Choosing N-representability conditions beyond P, Q and G: 10 electrons in 8 orbitals of formyl cyanide with its C2–C3 bond stretched to 2.75 Å

Formyl cyanide (C₂HNO, SMILES O=CC#N, with its heavy atoms numbered from the left), with its C2–C3 bond stretched from 1.45 to 2.75 Å. It lies in the xy plane. Bond lengths in Å: O–C2 1.20; C3–N 1.14. We keep 10 electrons in 8 delocalized RHF/6-31G orbitals, named by their main parts, and freeze the other 18. Filled in the mean field: 1 = π(O–C2), 2 = sp(N), 3 = σ(C2–C3), 4 = πz(C3–N), 5 = π(C3–N). Empty: 6 = σ*(O–C2–C3), 7 = πz*(C3–N), 8 = π*(C3–N).

H = Σ h_pq E_pq + ½ Σ (pq|rs)(E_pq E_rs − δ_qr E_ps), where E_pq = a_p†a_q + b_p†b_q, and a and b annihilate up and down electrons. Our bounds are for this finite model, defined by these rounded integrals, with h_pq = h_qp, (pq|rs) = (qp|rs) = (rs|pq) and all others zero. Repulsion integrals under 12 were replaced by their mean field. All energies are in millihartree.
h11 = −2625, h22 = −3855, h33 = −3180, h44 = −3743, h55 = −3744, h66 = −2541, h77 = −3449, h88 = −3449, h13 = 178, h16 = −16, h23 = −85, h26 = −1, h36 = 421, h47 = 202, h58 = 201
(11|11) = 581, (11|22) = 123, (11|33) = 278, (11|44) = 146, (11|55) = 147, (11|66) = 452, (11|77) = 156, (11|88) = 156, (22|22) = 700, (22|33) = 271, (22|44) = 484, (22|55) = 484, (22|66) = 175, (22|77) = 492, (22|88) = 492, (33|33) = 436, (33|44) = 337, (33|55) = 337, (33|66) = 341, (33|77) = 379, (33|88) = 379, (44|44) = 519, (44|55) = 477, (44|66) = 217, (44|77) = 523, (44|88) = 485, (55|55) = 519, (55|66) = 217, (55|77) = 485, (55|88) = 523, (66|66) = 491, (66|77) = 239, (66|88) = 239, (77|77) = 555, (77|88) = 511, (88|88) = 555
(13|13) = 65, (16|16) = 122, (23|23) = 46, (24|24) = 45, (25|25) = 45, (27|27) = 61, (28|28) = 61, (34|34) = 24, (35|35) = 24, (36|36) = 102, (37|37) = 37, (38|38) = 37, (45|45) = 21, (47|47) = 158, (48|48) = 15, (57|57) = 15, (58|58) = 157, (78|78) = 22
(11|13) = 101, (11|16) = 65, (11|23) = −25, (11|36) = 120, (11|47) = 24, (11|58) = 25, (22|13) = −32, (22|23) = 106, (22|26) = −38, (22|36) = −72, (22|47) = −154, (22|58) = −154, (33|13) = −39, (33|23) = −55, (33|26) = 27, (33|36) = −82, (33|47) = 81, (33|58) = 81, (44|13) = −44, (44|23) = 21, (44|36) = −97, (44|47) = −44, (44|58) = −39, (55|13) = −44, (55|23) = 21, (55|36) = −97, (55|47) = −38, (55|58) = −44, (66|16) = −51, (66|23) = −38, (66|36) = 58, (66|47) = 48, (66|58) = 48, (77|13) = −52, (77|36) = −115, (77|47) = −19, (77|58) = −18, (88|13) = −52, (88|36) = −115, (88|47) = −18, (88|58) = −19
(13|16) = 68, (13|36) = 49, (13|47) = −16, (13|58) = −16, (23|26) = −20, (23|36) = 16, (23|47) = −69, (23|58) = −69, (24|27) = −41, (24|37) = −17, (25|28) = −41, (25|38) = −17, (26|36) = −14, (26|47) = 29, (26|58) = 29, (27|34) = −24, (28|35) = −24, (34|37) = 25, (34|67) = −14, (35|38) = 25, (35|68) = −14, (36|47) = −32, (36|58) = −31, (37|46) = −12, (37|67) = −19, (38|56) = −12, (38|68) = −19, (45|78) = 19, (47|58) = 127, (48|57) = 15

How cheaply can we bound the energy E of the lowest singlet to within 4? The variational 2-RDM (two-electron reduced density matrix) lower bound, or bootstrap, is a semidefinite program. Its unknowns are the one- and two-body moments (expectation values), and it minimizes ⟨H⟩ under conditions that the true state meets. The moments that it finds, the minimizer, need not be those of any state. They can be taken real, and averaged over spin rotations and the changes of orbitals' signs that leave H unchanged. We start with the sum rules ⟨N⟩ = 10, ⟨E_pq N⟩ = 10⟨E_pq⟩ and ⟨S²⟩ = 0, and with ⟨O†O⟩ ≥ 0 for every O that removes two electrons (the P condition), adds two (Q) or moves one (G). At each step we try further conditions, going on to larger ones, up to a limit, if none gains much. We shortlist them by their results, and from that list keep the cheapest that meets the target, or else the cheapest that gains at least two thirds as much as the best.

For orbital 1, say, α1 = a1†a1, β1 = b1†b1, α1′ = 1 − α1, n1 = E11, m1 = 2 − n1, S1 is its spin, and z1, s1 and d1 project on zero, single and double occupation. A configuration lists the number of electrons in each orbital. The upper bound comes from a truncated configuration-interaction (CI) trial state, here multireference CISD (up to two electrons moved from 22222000, 22211011 or 22022200), at −19867.98. Its main configurations, with their weights rounded down, are 22222000 88.9%, 22211011 2.2%, 22022200 1.8%, 22202020 1.5%, 22220002 1.5%, 02222200 0.94%. We build several such states with the help of full CI, which is affordable here, and pick one with a small error. Full CI also guides the search, by showing how much is left to gain. Numbers are computed in floating point unless they are called proved. Proved bounds are rounded outwards. Unproved energies and gains can be off by 1 in their last digit, as we round them so that they add up. Working uses the printed numbers, an expectation value given without working uses the unrounded moments, and a 0 may be a small number rounded.

Step 1. P, Q and G give −19887.25, which leaves a gap of 19.27. We show a few of the moments, rounded, in units of 10⁻³. We mostly pick ones that differ a lot from the trial state's, or that a test below depends on.
moment | meaning | trial state | minimizer
d7 | πz*(C3–N) doubly occupied | 21 | 33
d8 | π*(C3–N) doubly occupied | 20 | 33
n6 | electrons in σ*(O–C2–C3) | 81 | 135
m3n6 | holes in σ(C2–C3) times electrons in σ*(O–C2–C3) | 96 | 158
m3n8 | holes in σ(C2–C3) times electrons in π*(C3–N) | 11 | 67
S5·S7 | spin correlation of π(C3–N) and πz*(C3–N) | 5 | 10
E74E85 | electrons from πz(C3–N) to πz*(C3–N) and from π(C3–N) to π*(C3–N) | −289 | −332
Against the trial state, the minimizer changes the terms of H that move no electrons by +33.2. Among the others, it saves most on moving two electrons from πz(C3–N) and π(C3–N) to πz*(C3–N) and π*(C3–N) (−10.6), then an electron from σ(C2–C3) to σ*(O–C2–C3) (−8.2), then a pair from π(C3–N) to π*(C3–N) (−3.9).
With K = n6 + n7 + n8 electrons excited, ⟨K(K − 1)⟩/⟨K⟩ would be 1 for double excitations alone. It is 1.12 in the trial state and 1.95 in the minimizer, whose excitations come in larger bunches.

To find the numbered tests, we scan thousands of simple inequalities at the minimizer, and pick a few that it breaks, favouring short ones with a large estimated gain. For contrast, we sometimes add one that it meets.

(1) W = 3 S4·S7 − 5 S5·S7 vanishes unless πz*(C3–N) has an unpaired electron. If only orbital 4 has one too, W ≥ −9/4, and if only 5 has, W ≥ −5/4. If both have, W is −½ in the quartet and −3 or 4 in the doublets. So W ≥ −3 s7.
⟨3 s7 + 3 S4·S7 − 5 S5·S7⟩ = 3(21) + 3(−17) − 5(10) = −38, which is impossible. The trial state gives 16.2. Mixing in 38/54.2 ≈ 70% of the trial state would repair it, so alone it can close at most that much of the gap.

(2) The spin of π*(C3–N) can't pair fully with π(C3–N) and σ*(O–C2–C3) at once. They have spin j ≤ 1, and its product with a spin ½ is at least −(j + 1)/2. So S8·(S5 + S6) ≥ −s8.
⟨s8 + S5·S8 + S6·S8⟩ = 21 + (−17) + (−10) = −6, which is impossible. The trial state gives 10.1. So alone it can close at most 6/16.1 ≈ 37% of the gap.

(3) An odd number of electrons in π(O–C2) and σ(C2–C3) leaves a net spin. With Y = m1 + m3 − 2 n6 + 1 and T = S1 + S3, Y + 2Tz is odd, so its square is at least 1, and averaging over rotations gives 3Y² + 4T² ≥ 3.
⟨Y²⟩ = ⟨1 + 3 m1 + 3 m3 + 2 z1 + 2 z3 + 8 d6 + 2 m1m3 − 4 m1n6 − 4 m3n6⟩ = 1000 + 3(27) + 3(88) + 2(12) + 2(38) + 8(42) + 2(2) − 4(52) − 4(158) = 945
⟨T²⟩ = ⟨¾ s1 + ¾ s3 + 2 S1·S3⟩ = ¾(2) + ¾(13) + 2(0) = 11.25
⟨3Y² + 4T² − 3⟩ = 3(945) + 4(11.25) − 3000 = −120, which is impossible. The trial state gives 34.

Erdahl's T1 condition is ⟨O†O + OO†⟩ ≥ 0 for any sum O of products of three annihilators. The three-body terms cancel. T2 is like T1, but for products of a creator followed by two annihilators. T2′ extends T2 by letting each of its two squares add its own single annihilators, on any of the same orbitals, to O. Braces limit O to some orbitals. Three sets in braces give the orbitals for each of O's three factors. We can ask that a few orbitals have a positive reduced density matrix, with only the electron numbers and spins that the other orbitals can complete. Its higher moments are new unknowns, shared with any other condition on those orbitals. A triangle inequality says that the probabilities of an occupation pattern on three spin orbitals and of its opposite have a nonnegative sum.
A condition's cost is its number of Lagrange multipliers: one for an equation or inequality, and r(r + 1)/2 for each spin block with r rows, which makes 6304 for P, Q and G. Its least eigenvalue is that of its matrix at the current minimizer, in the moments' units, with a row for each distinct product of operators. Its gain is the rise in the bound when we add it and solve again. A density matrix has a row for each allowed state. Higher moments are chosen to make the least eigenvalue as large as possible, even where kept conditions share them.
To search for good orbitals for a type of condition, we estimate the gains of many choices, solve with up to three of the most promising, and list the best. Other candidates may just take the orbitals of a numbered test. In all we solve with 17 conditions, and list 12.
condition | cost | least eigenvalue | gain
(2) alone | 1 | – | 0.04
(1) alone | 1 | – | 0.19
density matrix of {4,5,7} | 105 | −0.60 | 0.28
density matrix of {1,3,6} | 105 | −0.43 | 1.73
density matrix of {2,3,6} | 105 | −0.99 | 1.35
(3) for every choice of orbitals | 168 | – | 0.51
T1 on {5,8}{3,5,6}{3,6,8} | 181 | −11 | 0.97
density matrices of all pairs | 420 | −2.3 | 0.52
T2 on {2,3,6} | 423 | −9.1 | 1.25
T2′ on {2,3,6} | 606 | −9.1 | 1.26
T1 on {1,3,5,6,8} | 875 | −12 | 2.73
all triangle inequalities | 1120 | −4.9 | 0.59
We keep T1 on {1,3,5,6,8}, and the gap falls to 16.54.

Step 2. The unit is now 10⁻⁴.
moment | meaning | trial state | minimizer
m3n7 | holes in σ(C2–C3) times electrons in πz*(C3–N) | 107 | 716
m4n7 | holes in πz(C3–N) times electrons in πz*(C3–N) | 1022 | 1303
n6n7 | electrons in σ*(O–C2–C3) times electrons in πz*(C3–N) | 112 | 689
S4·S8 | spin correlation of πz(C3–N) and π*(C3–N) | 51 | 114
E74E85 | electrons from πz(C3–N) to πz*(C3–N) and from π(C3–N) to π*(C3–N) | −2893 | −3318
⟨K(K − 1)⟩/⟨K⟩ is 1.86, against 1.12 in the trial state.

(4) This tests the amplitude for moving two electrons from πz(C3–N) and σ*(O–C2–C3) to σ(C2–C3) and πz*(C3–N) with the T1 operators u = b3a4a7 and v = a4b4a6, writing (u,v) for ⟨u†v + vu†⟩.
(u,u) = ⟨β3α4α7 + β3′α4′α7′⟩ = ⟨½ n7 + ¼ m3m4 − ¼ m3n7 − ¼ m4n7 − ⅓ S3·S4 − ⅓ S3·S7 + ⅓ S4·S7⟩ = ½(891) + ¼(361) − ¼(716) − ¼(1303) − ⅓(−40) − ⅓(45) + ⅓(−193) = −35, which is already impossible
(v,v) = ⟨α4β4α6 + α4′β4′α6′⟩ = ⟨½ n6 + z4 − ½ m4n6⟩ = ½(1146) + 236 − ½(449) = 584.5
(u,v) = ⟨−a7†b3†b4a6⟩ = ⟨−⅓ E34E76 − ⅙ E74E36⟩ = −⅓(625) − ⅙(−311) = −156.5
For O = 4u + v, (O,O) = 16(−35) + 584.5 + 8(−156.5) = −1227.5, which is impossible. The trial state gives 539. So alone it can close at most 1227.5/1766.5 ≈ 69% of the gap.

(5) The spin of πz(C3–N) can couple to π*(C3–N) only while that holds one electron, and S4·S8 is −¾ in a singlet and ¼ in a triplet. So S4·S8 ≤ ¼ s8.
⟨¼ s8 − S4·S8⟩ = ¼(297) − 114 ≈ −40, which is impossible. The trial state gives 25.2. So alone it can close at most 40/65.2 ≈ 61% of the gap.

(6) An orbital that is empty or doubly occupied acts as a spin ½ (Anderson's pseudospin), which adding a pair flips. W = ¼[(n2 − 1)(n4 − 1) + (E24² + E42²)] is a product of the pseudospins of sp(N) and πz(C3–N). It is ¼ or −¾ if neither is singly occupied, and otherwise 0. So W ≤ ¼(1 − s4).
⟨¼(1 − s4) − W⟩ = ⟨¼ m2 + ½ z4 − ¼ m2m4 − ½ E42²⟩ = ¼(245) + ½(236) − ¼(179) − ½(222) = 23.5, so it holds. The trial state gives 56.

Doublet or quartet limits O to that spin.
We solve with 21 conditions, and list 12. From a long list like this one we also drop some at random, but never the best of all.
condition | cost | least eigenvalue | gain
(5) alone | 1 | – | 0.17
(4) alone | 1 | – | 0.76
density matrix of {4,8} | 15 | −20 | 0.17
T2′ on {4,8} | 81 | −77 | 0.17
doublet T1 on {3,4}{6,7}{3,4,7} | 105 | −121 | 1.75
density matrix of {1,3,6} | 105 | −0.36 | 0.07
density matrix of {2,3,6} | 105 | −9.7 | 0.94
T1 on {3,4}{6,7}{3,4,6,7} | 146 | −122 | 1.77
T1 on {3,4,6,7} | 220 | −125 | 1.80
T1 on {2,3,4,6,7} | 875 | −135 | 2.45
all triangle inequalities | 1120 | −35 | 0.19
T2 on {2,3,4,6,7}†{3,6}{2,6,7} | 1865 | −99 | 2.09
The last addition has cut the gain of the density matrix of {1,3,6} from 1.73 to 0.07. We keep doublet T1 on {3,4}{6,7}{3,4,7}, and the gap falls to 14.79.

Step 3.
moment | meaning | trial state | minimizer
m3n7 | holes in σ(C2–C3) times electrons in πz*(C3–N) | 107 | 445
m4n7 | holes in πz(C3–N) times electrons in πz*(C3–N) | 1022 | 1210
n6n7 | electrons in σ*(O–C2–C3) times electrons in πz*(C3–N) | 112 | 533
E45E87 | electrons from π(C3–N) to πz(C3–N) and from πz*(C3–N) to π*(C3–N) | −651 | −916
E74E85 | electrons from πz(C3–N) to πz*(C3–N) and from π(C3–N) to π*(C3–N) | −2893 | −3249
⟨K(K − 1)⟩/⟨K⟩ is 1.65, against 1.12 in the trial state.

(7) Let T = S2 + S3 + S6, the spin of sp(N), σ(C2–C3) and σ*(O–C2–C3), and X = s6 − s2 − s3. If just 6 is singly occupied, X = 1 and a spin is left over, so T² ≥ ¾. Otherwise X ≤ 0. So T² ≥ ¾X.
⟨T² − ¾X⟩ = ⟨(3/2) s2 + (3/2) s3 + 2 S2·S3 + 2 S2·S6 + 2 S3·S6⟩ = (3/2)(27) + (3/2)(153) + 2(−12) + 2(−24) + 2(−59) = 80, so it holds. The trial state gives 153.

(8) This tests the amplitude for moving two electrons from π(C3–N) and πz*(C3–N) to πz(C3–N) and π*(C3–N) with the T1 operators u = a4a7b8, v = a5a7b7, w = a4b7a8 and x = a2b2a5.
(u,u) = ⟨α4α7β8 + α4′α7′β8′⟩ = ⟨½ m4 − ¼ m4n7 − ¼ m4n8 + ¼ n7n8 + ⅓ S4·S7 − ⅓ S4·S8 − ⅓ S7·S8⟩ = 27
(v,v) = ⟨α5α7β7 + α5′α7′β7′⟩ = ⟨½ m5 + d7 − ½ m5n7⟩ = 459
(w,w) = ⟨α4β7α8 + α4′β7′α8′⟩ = ⟨½ m4 − ¼ m4n7 − ¼ m4n8 + ¼ n7n8 − ⅓ S4·S7 + ⅓ S4·S8 − ⅓ S7·S8⟩ = 223
(x,x) = ⟨α2β2α5 + α2′β2′α5′⟩ = ⟨1 − m2 − ½ m5 + z2 + ½ m2m5⟩ = 9544
(u,v) = ⟨a4†b8†b7a5⟩ = ⟨⅓ E45E87 + ⅙ E85E47⟩ = −144
(u,w) = ⟨−a7†b8†b7a8⟩ = ⟨⅔ S7·S8⟩ = −85
(u,x) = 0
(v,w) = ⟨−a4†a8†a7a5⟩ = ⟨−⅙ E45E87 + ⅙ E85E47⟩ = 314
(v,x) = ⟨a7†b7†b2a2⟩ = ⟨½ E72²⟩ = −702
(w,x) = 0
For O = 19u + 14v − 10w + x, (O,O) = 361(27) + 196(459) + 100(223) + 9544 + 532(−144) − 380(−85) + 38(0) − 280(314) + 28(−702) − 20(0) = −20329, which is impossible. The trial state gives 7970. So alone it can close at most 20329/28299 ≈ 72% of the gap.

We solve with 17 conditions, and list 10.
condition | cost | least eigenvalue | gain
(8) alone | 1 | – | 0.15
(7) alone | 1 | – | 0.00
doublet T1 on {7,8}{6,7,8}{2,3,4,5} | 528 | −34 | 0.40
T2′ on {2,3,6} | 606 | −44 | 0.40
T1 on {2,3,4,6,7} | 875 | −60 | 0.70
density matrix of {3,4,6,7} | 902 | −1.9 | 1.41
T2 on {2,3,6}†{2,3,4}{4,6,7} | 1626 | −57 | 1.03
T1 on {2,3,4,5,7,8} | 2695 | −63 | 1.75
T2′ on {2,3,5,6}†{2,3,6}{3,5,6,8} | 4761 | −99 | 1.73
doublet T1 on {2,3,4,5,7}{2,3,4,5,8}{3,4,5,6,7,8} | 5460 | −84 | 4.31
We keep doublet T1 on {2,3,4,5,7}{2,3,4,5,8}{3,4,5,6,7,8}, and the gap falls to 10.48.

Step 4.
moment | meaning | trial state | minimizer
m4n6 | holes in πz(C3–N) times electrons in σ*(O–C2–C3) | 110 | 363
n6n7 | electrons in σ*(O–C2–C3) times electrons in πz*(C3–N) | 112 | 466
n6n8 | electrons in σ*(O–C2–C3) times electrons in π*(C3–N) | 111 | 396
E74² | a pair from πz(C3–N) to πz*(C3–N) | −2541 | −2793
E85² | a pair from π(C3–N) to π*(C3–N) | −2532 | −2788
Against the trial state, the minimizer changes the terms of H that move no electrons by +18.7. Among the others, it saves most on moving a pair from π(C3–N) to π*(C3–N) (−4.0), then a pair from πz(C3–N) to πz*(C3–N) (−4.0), then two electrons from πz(C3–N) and π(C3–N) to πz*(C3–N) and π*(C3–N) (−3.5).
⟨K(K − 1)⟩/⟨K⟩ is 1.64, against 1.12 in the trial state.

We solve with 11 conditions, and list 7.
condition | cost | least eigenvalue | gain
density matrix of {1,2,3,6} | 902 | −1.4 | 1.31
density matrices of {1,2,3,6} and {2,4,6,7} | 1804 | −1.4 | 1.48
T1 on {1,2,3,4,6,7} | 2695 | −67 | 0.68
T1 on {2,3,4,5,7,8} | 2695 | 3.8 | 0.00
doublet T1 on {3,6,7,8}{4,6,7,8}{1,2,3,4,5} | 5151 | −27 | 0.12
T1 on {1,2,3,4,6,7,8} | 6958 | −69 | 0.80
quartet T2 on {2,3,4,5,6,7,8} | 10878 | −48 | 2.90
We keep quartet T2 on {2,3,4,5,6,7,8}, and the gap falls to 7.58.

Step 5.
moment | meaning | trial state | minimizer
m3 | holes in σ(C2–C3) | 575 | 696
n6 | electrons in σ*(O–C2–C3) | 808 | 990
n7 | electrons in πz*(C3–N) | 713 | 826
E85² | a pair from π(C3–N) to π*(C3–N) | −2532 | −2749
E74E85 | electrons from πz(C3–N) to πz*(C3–N) and from π(C3–N) to π*(C3–N) | −2893 | −3074

We solve with 11 conditions, and list 9.
condition | cost | least eigenvalue | gain
density matrices of all pairs | 420 | 0.02 | 0.00
density matrix of {1,2,3,6} | 902 | −0.34 | 0.52
all triangle inequalities | 1120 | 1.5 | 0.00
density matrices of {1,2,3,6} and {3,4,6,7} | 1804 | −0.40 | 0.75
density matrices of {1,2,3,6} and {2,4,6,7} | 1804 | −0.34 | 0.53
T1 on {1,2,3,4,6,7} | 2695 | −16 | 0.27
all of T1 | 15792 | −23 | 0.70
quartet T2 | 25200 | −9.6 | 0.14
T2′ on {2,3,4,5,6,7,8} | 74781 | −52 | 3.52
We keep T2′ on {2,3,4,5,6,7,8}, and the gap falls to 4.06.

Step 6.
moment | meaning | trial state | minimizer
m3 | holes in σ(C2–C3) | 575 | 664
n6 | electrons in σ*(O–C2–C3) | 808 | 930
n7 | electrons in πz*(C3–N) | 713 | 781
E74² | a pair from πz(C3–N) to πz*(C3–N) | −2541 | −2690
E85² | a pair from π(C3–N) to π*(C3–N) | −2532 | −2680

condition | cost | least eigenvalue | gain
density matrices of all pairs | 420 | 0.01 | 0.00
density matrices of {1,2,3,6} and {3,4,6,7} | 1804 | −0.22 | 0.35
doublet T1 | 14196 | −6.5 | 0.19
all of T1 | 15792 | −6.5 | 0.19
We keep the density matrices of {1,2,3,6} and {3,4,6,7}, and the gap falls to 3.71.

These six additions cost 93903, and meet the target. Leaving out each addition in turn would lose 0.00, 0.00, 0.00, 0.00, 3.12 and 0.35. So quartet T2 on {2,3,4,5,6,7,8}, the costliest that the target can spare, could now be dropped, which would save 10878 and leave a gap of 3.71. For comparison, P, Q and G would leave 9.10 with all of T1 at a cost of 15792, or 3.73 with all of T2′ at a cost of 164856.

For the conditions that we kept, the Lagrange multipliers write H as a constant plus terms with nonnegative expectation values (a sum-of-squares certificate, too long to print). Rounding them and the trial state, checking in exact arithmetic and rounding the result outwards proves −19871.69 ≤ E ≤ −19867.98.
Evaluating the certificate in the trial state shows where the remaining gap is, rounded so as to add up: 0.16 in Q, 1.01 in G, 1.85 in T2′ on {2,3,4,5,6,7,8} and 0.69 in the density matrices of {1,2,3,6} and {3,4,6,7}. The other conditions have under 0.01 each. Full CI gives −19870.16, so 2.18 of the gap is the trial state's own error.